Slowest relaxation of a stirred mixture of 4 species

N particles react by
2A ⇌ 2B, k = 3 forward, 3 back
A + C ⇌ A + D, k = 6 forward, 4 back
A + C ⇌ B + C, k = 2 forward, 2 back
A + D ⇌ B + C, k = 4 forward, 6 back
A + D ⇌ B + D, k = 3 forward, 3 back
2C ⇌ 2D, k = 18 forward, 8 back
at rates k·nn′/N, or k·n(n − 1)/N for like reactants. Bound the master equation's least nonzero decay rate Δ, over all compositions, as N → ∞.

All bounds are rounded outwards (lower ones down, upper ones up). The percentage width comes from the printed bounds.

Write dp/dt = −Hp/N. Detailed balance holds at A:B:C:D = 1:1:2:3, so H is similar to a sum of positive terms hᵢⱼ, one for each pair of particles. It conserves n(C) + n(D). Two particles: H = [[6,−6], [−6,6]] on AA,BB; H = [[8,−4,−2,0], [−6,11,−6,−3], [−2,−4,8,0], [0,−3,0,3]] on AC,AD,BC,BD; H = [[36,−16], [−36,16]] on CC,DD; and H = 0 on any other pair. So a pair term has norm 52.

Upper bounds. The fractions obey a′ = −6a² − 2ac − 7ad + 6b² + 8bc + 3bd, b′ = 6a² + 2ac + 7ad − 6b² − 8bc − 3bd, c′ = −6ac + 8ad − 6bc − 36c² + 16d², d′ = 6ac − 8ad + 6bc + 36c² − 16d². Near an equilibrium, linear observables are eigenfunctions up to an error of order 1/√N, so each nonzero eigenvalue x of the linearized dynamics is at least Δ. Among the species present, its matrix is minus the Jacobian. For absent species it is instead minus the rate matrix of one such particle in that background, which counts as lost when a reaction leaves two of them. A search for equilibria with low x gave these examples. By composition A:B:C:D,
1:1:0:0 has [[6,−6,0,0], [−6,6,0,0], [0,0,6,−4], [0,0,−6,4]], x²(x − 10)(x − 12) = 0, so Δ ≤ 10.
0:0:2:3 has [[25,−25,0,0], [−25,25,0,0], [0,0,144,−96], [0,0,−144,96]]/5, x²(x − 10)(x − 48) = 0, so Δ ≤ 10.
1:1:12:18 has [[81,−81,−3,2], [−81,81,3,−2], [−36,36,438,−292], [36,−36,−438,292]]/16, x²(64x² − 3568x + 29475) = 0, so Δ ≤ 10.09.
1:1:2:3 has [[37,−37,−6,4], [−37,37,6,−4], [−12,12,156,−104], [12,−12,−156,104]]/7, x²(49x² − 2338x + 19000) = 0, so Δ ≤ (167 − √8889)/7 ≤ 10.39.
1:1:4:6 has [[31,−31,−3,2], [−31,31,3,−2], [−12,12,150,−100], [12,−12,−150,100]]/6, x²(9x² − 468x + 3845) = 0, so Δ ≤ (78 − √2239)/3 ≤ 10.23.

Lower bounds. H² sums products of pair terms that coincide (≥ 0), share one particle (T) or are disjoint (R ≥ 0). If T + tR ≥ κH for n particles and some fixed t, averaging over the n-subsets of N particles gives T + tR(n − 3)/(N − 3) ≥ κH(N − 2)/(n − 2). For large N the left side is at most H², so Δ ≥ κ/(n − 2). For n = 3, κ is the least generalized eigenvalue away from the zero mode. On the classes of connected states on which H acts, leaving out repeated spectra:
AAA,ABB: H = [[18,−6], [−18,6]], T = [[216,−72], [−216,72]], κ = 12
AAC,AAD,ABC,ABD,BBC,BBD: H = [[22,−8,−2,0,−6,0], [−12,28,−6,−3,0,−6], [−4,−8,16,−4,−4,0], [0,−6,−6,14,−12,−6], [−6,0,−2,−4,22,0], [0,−6,0,−3,0,12]], T = [[368,−248,−8,44,−184,48], [−372,554,−120,−42,132,−150], [−16,−160,160,−24,−64,48], [132,−84,−36,108,−204,−36], [−184,88,−32,−68,320,0], [72,−150,36,−18,0,90]], (κ − 10)(107κ⁴ − 4918κ³ + 70704κ² − 369312κ + 626112) = 0, κ = 3.647
ACC,ACD,ADD,BCC,BCD,BDD: H = [[52,−4,−16,−4,0,0], [−12,19,−8,−12,−5,0], [−36,−6,38,0,−6,−6], [−4,−4,0,52,0,−16], [0,−5,−8,0,11,0], [0,0,−6,−36,0,22]], T = [[1288,−104,−576,−352,104,160], [−312,260,−88,−600,−52,216], [−1296,−66,964,432,−162,−276], [−352,−200,192,1288,8,−352], [312,−52,−216,24,84,24], [360,162,−276,−792,18,228]], κ = −2.126
CCC,CDD: H = [[108,−16], [−108,16]], T = [[7776,−1152], [−7776,1152]], κ = 72
CCD,DDD: H = [[36,−48], [−36,48]], T = [[1152,−1536], [−1152,1536]], κ = 32
That proves nothing.
For n = 4, t = 1, κ is the least generalized eigenvalue away from the zero mode. On the classes of connected states on which H acts:
AAAA,AABB,BBBB: H = [[36,−6,0], [−36,12,−36], [0,−6,36]], T + R = [[1080,−216,216], [−1296,432,−1296], [216,−216,1080]], (κ − 24)(κ − 36) = 0, κ = 24
AAAB,ABBB: H = [[18,−18], [−18,18]], T + R = [[432,−432], [−432,432]], κ = 24
the 8 states connected to AAAC: κ = 11.67
the 9 states connected to AACC: κ = 8.529
the 8 states connected to ACCC: κ = 6.917
CCCC,CCDD,DDDD: H = [[216,−16,0], [−216,52,−96], [0,−36,96]], T + R = [[38880,−3456,1536], [−46656,6912,−9216], [7776,−3456,7680]], κ² − 260κ + 13824 = 0, κ = 130 − 2√769
CCCD,CDDD: H = [[108,−48], [−108,48]], T + R = [[11232,−4992], [−11232,4992]], κ = 104
So Δ ≥ 3.45.

Lower bounds on Δ as n grows. Knabe's version uses only the n-particle gap ε and the pair term's norm, and the other columns are κ/(n − 2):
n | largest matrix | gap ε of H ≥ | Knabe (ε − 52)/(n − 2) | t = 0 | t = 1 | t = 100 | seconds
3 | 6 | 9.562 | none | fails (≈ −2.1) | fails (≈ −2.1) | fails (≈ −2.1) | 0.03
4 | 9 | 14.72 | none | 2.12 | 3.45 | 4.89 | 0.08
5 | 12 | 19.75 | none | 3.95 | 4.17 | 4.95 | 0.08
7 | 20 | 29.77 | none | 4.42 | 4.55 | 4.97 | 0.1
10 | 36 | 44.77 | none | 4.65 | 4.73 | 4.98 | 0.1
15 | 72 | 69.75 | 71/52 | 4.79 | 4.84 | 4.98 | 0.3
25 | 182 | 119.7 | 2.94 | 4.88 | 4.91 | 4.99 | 2

So 4.99 ≤ Δ ≤ 10, a width of 50% of the upper bound. A worst state (uncertified) at n = 25, t = 100 has mean composition ≈0:4:38:58%, against 0:0:40:60% for the nearest tied best equilibrium above.